An off-centre donor in a parabolic dot

The confinement has ω_x = 0.5, ω_y = 0.5 and ω_z = 0.5. In effective atomic units and without spin, H = ½p² + 0.125x² + 0.125y² + 0.125(z − 2)² − 1/r. Enclose E, the lowest level with L_z = m = 1, in the 3D continuum.

Bounds, including intermediate ones, are rounded outwards (lower ones down, upper ones up). Gaps and percentages come from the printed numbers.

Expanded, H = H₀ − 1/r with H₀ = ½p² + 0.125ρ² + 0.125z² − ½z + 0.5, where ρ² = x² + y². Its transverse frequency is 0.5. Its spectrum in the sector starts at E₀ = 2·0.5 + 0.5·0.5 = 1.25.

Dropping the harmonic terms leaves the Coulomb level n = 2, so E ≥ −1/8. The tangent 0.125ρ² ≥ 0.433 − 0.375/ρ² turns |m| = 1 into 0.5 and n into 1.5, so dropping the well in z, E ≥ 0.2107. Giving 0.195p² to the attraction puts its level n = 2 at −0.125/0.39. Then H₀ − 0.195p² starts at 1.25·√0.61 ≥ 0.9762. Together, E ≥ 0.6556. From above, the trial function r e^(−λr) with nℓ = 2p has ⟨H⟩ = 0.5λ² − 0.5λ + 0.5 + 0.9375/λ², and λ = 1.3 gives E ≤ 1.2498.

To prove E ≥ ε, show that H − ε has no negative eigenvalue. For a share t of the kinetic energy, write H − ε = [t(p² + λ²)/2 − 1/r] + W. The bracket is diagonal in the Sturmians, which are Coulomb functions with the common exponent λ and ⟨1/r⟩ = 1. Its entries are tλn − 1, with n = radial nodes + ℓ + 1, so only the first few are negative. If W ≥ 0, then W ≥ WP(PWP)⁻¹PW for any projector P (Aronszajn), and with P on a few Sturmians that leaves a finite matrix. For one function φ, with w = ⟨s, Wφ⟩ on each Sturmian s, the determinant changes sign, so that one negative eigenvalue is lifted, if ⟨φ, Wφ⟩ + Σw²/(tλn − 1) < 0. Sturmians left out of a table have w = 0.

Take t = 0.264, λ = 1.5 and ε = 0.768. Then H₀ − 0.132p² starts at 1.25·√0.736 ≥ 1.0723. That is at least ε + tλ²/2 = 1.065, so W ≥ 0. For the single Sturmian φ with nℓ = 2p,
  Wφ = [2.208/r − 1.393 + 0.125ρ² + 0.125z² − ½z]φ.
The table has each operator's element between s and φ at λ = 1. By scaling, w is their sum with the weights −1.393/1.5 ≈ −0.92867, 0.125/1.5³ ≈ 0.037037, 0.125/1.5³ ≈ 0.037037 and −0.5/1.5² ≈ −0.22222, plus 2.208 for s = φ.
s (nℓ) | overlap | ρ² | z² | z | w | tλn − 1 | w²/(tλn − 1)
2p | 2 | 12 | 3 | 0 | 0.9062 | −0.208 | −3.948
3p | −1 | −18 | −9/2 | 0 | 0.09534 | 0.188 | 0.04835
3d | 0 | 0 | 0 | 3 | −0.6667 | 0.188 | 2.364
4p | 0 | 18√10/5 | 9√10/10 | 0 | 0.5270 | 0.584 | 0.4756
4d | 0 | 0 | 0 | −√6/2 | 0.2722 | 0.584 | 0.1269
4f | 0 | −8√15/5 | 8√15/5 | 0 | 0 | 0.584 | 0
5p | 0 | −6√5/5 | −3√5/10 | 0 | −0.1242 | 0.98 | 0.01574
5f | 0 | 2√30/5 | −2√30/5 | 0 | 0 | 0.98 | 0
The last column and ⟨φ, Wφ⟩ = 0.9062 add up to −0.011 < 0. That lifts the bracket's only negative entry, so E ≥ 0.768.

A mixture φ = Σ c·s does better, at t = 0.32, λ = 1.2 and ε = 0.793. Then H₀ − 0.16p² starts at 1.25·√0.68 ≥ 1.0307. That covers ε + tλ²/2 = 1.0234. With ⟨X⟩ for ⟨s, Xφ⟩ at λ = 1.2,
  w = ⟨s, Wφ⟩ = 0.816·n·c − 1.013⟨1⟩ + 0.125⟨ρ²⟩ + 0.125⟨z²⟩ − 0.5⟨z⟩.
s (nℓ) | c | ⟨1⟩ | ⟨ρ²⟩ | ⟨z²⟩ | ⟨z⟩ | w | tλn − 1 | w²/(tλn − 1)
2p | 20 | 30.83 | 107.6 | 26.91 | 6.250 | 15.10 | −0.232 | −982.8
3p | 3 | −9.167 | −125.0 | −31.25 | −9.375 | 1.786 | 0.152 | 20.99
3d | 3 | 7.500 | 41.67 | 31.25 | 32.29 | −7.284 | 0.152 | 349.1
4p | 0 | −3.953 | 32.94 | 8.235 | 5.929 | 6.187 | 0.536 | 71.42
4d | 0 | −3.0619 | −51.031 | −38.273 | −4.2526 | −5.935 | 0.536 | 65.72
4f | 0 | 0 | −44.83 | 44.83 | 12.91 | −6.455 | 0.536 | 77.74
5p | 0 | 0 | 24.845 | 6.2113 | −1.3975 | 4.581 | 0.92 | 22.81
5d | 0 | 0 | 27.277 | 20.458 | −4.7735 | 8.354 | 0.92 | 75.86
5f | 0 | 0 | −1.268 | 1.268 | −4.564 | 2.282 | 0.92 | 5.660
6p | 0 | 0 | −12.33 | −3.081 | 0 | −1.926 | 1.304 | 2.8
6d | 0 | 0 | −5.568 | −4.176 | 0 | −1.218 | 1.304 | 1.1
Here Σ cw = 285.5 and the last column sums to −289.6. Their total is negative, so E ≥ 0.793.

Now P takes all Sturmians with n ≤ N. The upper bound is Rayleigh–Ritz's in the same shells, with its own λ, and both are checked in interval arithmetic.
N | functions | λ | t | lower | upper | gap/binding | seconds, given λ
2 | 1 | 1.6 | 0.243 | 0.775 | 1.25 | 1.1 | 0.02
3 | 3 | 1.9 | 0.18 | 0.803 | 0.98 | 0.42 | 0.01
4 | 6 | 2.1 | 0.1503 | 0.8203 | 0.881 | 0.14 | 0.02
6 | 15 | 2.1 | 0.1474 | 0.8289 | 0.8357 | 0.016 | 0.02
8 | 28 | 2.1 | 0.1471 | 0.82988 | 0.83044 | 0.0013 | 0.03
11 | 55 | 2.5 | 0.1114 | 0.829986 | 0.8300232 | 8.9e-5 | 0.05
15 | 105 | 3 | 0.08173 | 0.83001649 | 0.83001681 | 7.6e-7 | 0.2
The binding energy obeys 0.41998319 ≤ E₀ − E ≤ 0.41998351, and relative gaps use its lower end. The earlier lower bounds fall short of the best upper one by 227% (free atom), 147% (tangent), 42% (shared kinetic energy), 15% (one-function projection) and 8.8% (mixture). For a host like CdTe (mass 0.1, permittivity 10) the energy unit is 27.2 meV, so this level lies about 11.4 meV below E₀.

Keeping only the lowest angular momenta, at N = 11 and the same λ, with t searched afresh:
max ℓ | its weight in ψ at N = 15 (uncertified) | lower | upper
1 | 0.5480 | 0.72 | 1.18
2 | 0.3377 | 0.812 | 0.929
3 | 0.0948 | 0.8281 | 0.854
4 | 0.0170 | 0.82981 | 0.8343
5 | 0.0022 | 0.829943 | 0.83060

The best Ritz function's moments (uncertified), with the first trial's in brackets, are ⟨1/r⟩ ≈ 0.463 (0.650), ⟨ρ²⟩ ≈ 3.49 (3.55), ⟨z²⟩ ≈ 3.34 (0.888) and ⟨z⟩ ≈ 1.53 (0).

Varying the offset, which leaves E₀ the same:
offset | binding at least | at most
0.2 | 0.57015 | 0.57020
1.2 | 0.50917 | 0.50918
2 | 0.41998 | 0.41999
2.6 | 0.35211 | 0.35213

The sector's lowest level of H + gz is concave in g, and its slope is the mean ⟨z⟩. So the chords between lower bounds at ±g and E ≤ 0.83001681 enclose that mean.
g | lower at g | lower at −g | mean ≥ | ≤
0.1 | 0.96331281 | 0.65620536 | 1.33 | 1.74
0.01 | 0.84509503 | 0.81453191 | 1.507 | 1.549
0.002 | 0.83306453 | 0.82695219 | 1.5238 | 1.5324